Bound states of a network with two attractive vertices and three leads

The wires are AH, BD, BE, CE of length 1; AB, BC, DG, DI, GI of length 2; EF, FH, FI of length 3. Half-infinite leads start at B, F and H. A continuous ψ has the energy ∫ψ′² + Σαψ(vertex)², with α = −1 at H; α = −1/2 at A; α = 0 at B, D, E and F; α = 1 at G; α = 2 at C and I. Count the levels λ = −κ² below the continuum, and bound them.

Bounds on λ and κ are rounded outwards (lower ones down, upper ones up), and for the supersolution κ coth κℓ is rounded down and κ/sinh κℓ up. Percentages and factors come from the printed bounds, and are rounded up.

For given vertex values, named after the vertices, the least energy is approached with ψ linear on the wires and nearly constant on the leads:

A² + 3B² + 7C²/2 + 2D² + 7E²/3 + F² + 2G² + H²/3 + 10I²/3 − AB − 2AH − BC − 2BD − 2BE − 2CE − DG − DI − 2EF/3 − 2FH/3 − 2FI/3 − GI
= (A − B/2 − H)² + (7/2)(C − B/7 − 2E/7)² + (43/21)(E − 24B/43 − 7F/43)² + 2(G − D/4 − I/4)² + (15/8)(D − 8B/15 − I/3)² − (2/3)(H + 3B/4 + F/2)² + (9713/5160)(B + 30F/883 − 1720I/9713)² + (2941/2649)(F − 853I/2941)² + (92122/32351)I².

With one negative square, there is exactly one negative level.

Cutting every wire at its midpoint lowers all levels, and forcing ψ = 0 at a vertex's neighbours raises the lowest. Either way, each attractive vertex is left at the centre of a star, whose κ solves one equation.

vertex | cut star | pinned star
A | κ[tanh(κ/2) + tanh(κ)] = 1/2, κ ≤ 0.602 | unbound: Σ1/ℓ = 3/2 ≥ 1/2
H | κ[1 + tanh(κ/2) + tanh(3κ/2)] = 1, κ ≤ 0.524 | unbound: Σ1/ℓ = 4/3 ≥ 1

So λ₁ ≥ −0.363. No pinned star binds, though the network does.

For given vertex values, the least energy plus κ²∫ψ² is a quadratic form. Its matrix Q has the diagonal α + κ×(leads) + Σκ coth κℓ and the off-diagonals −κ/sinh κℓ. At κ = 0.41, (κ coth κℓ, κ/sinh κℓ) is (1.055, 0.973) for ℓ = 1; (0.607, 0.449) for ℓ = 2; (0.486, 0.263) for ℓ = 3. Rounded down and applied to (46, 9, 3, 5, 6, 9, 2, 50, 2), Q gives

A: 1.162×46 − 0.449×9 − 0.973×50 = 0.761
B: 3.734×9 − 0.449×(46 + 3) − 0.973×(5 + 6) = 0.902
C: 3.662×3 − 0.449×9 − 0.973×6 = 1.107
D: 2.269×5 − 0.973×9 − 0.449×(2 + 2) = 0.792
E: 2.596×6 − 0.973×(9 + 3) − 0.263×9 = 1.533
F: 1.868×9 − 0.263×(6 + 50 + 2) = 1.558
G: 2.214×2 − 0.449×(5 + 2) = 1.285
H: 0.951×50 − 0.973×46 − 0.263×9 = 0.425
I: 3.700×2 − 0.449×(5 + 2) − 0.263×9 = 1.89

Such a positive vector with no negative row (a supersolution) makes Q positive semidefinite, so λ₁ ≥ −0.1681. In general Q has one negative pivot for each level below −κ². Take the pivots from A to I.

At κ = 0.398 they are 1.15, 3.53, 3.60, 1.98, 1.93, 1.80, 2.10, 0.0037, 1.62, and at 0.397 the negative one is I's −7.8, so −0.15841 ≤ λ₁ ≤ −0.15760.

Against that upper bound, κ² of the deepest cut star overstates the binding energy by at most a factor of 2.3, and the supersolution, with κ set just above the numerical ground state's, overstates it by at most 6.7%.

With R the inverse of the zero-energy form's matrix, changing one α by −1/Rᵥᵥ makes that form singular, and a level passes through zero.

vertex | α | Rᵥᵥ | the count becomes
A | −1/2 | −0.2369 | 0 for α ≥ about 3.72
B | 0 | 0.5421 | 2 for α < about −1.84
C | 2 | 0.3768 | 2 for α < about −0.654
D | 0 | 0.7474 | 2 for α < about −1.34
E | 0 | 0.6794 | 2 for α < about −1.47
F | 0 | 0.9303 | 2 for α < about −1.07
G | 1 | 0.5872 | 2 for α < about −0.703
H | −1 | −0.9727 | 0 for α ≥ about 0.0281
I | 2 | 0.35118 | 2 for α < about −0.848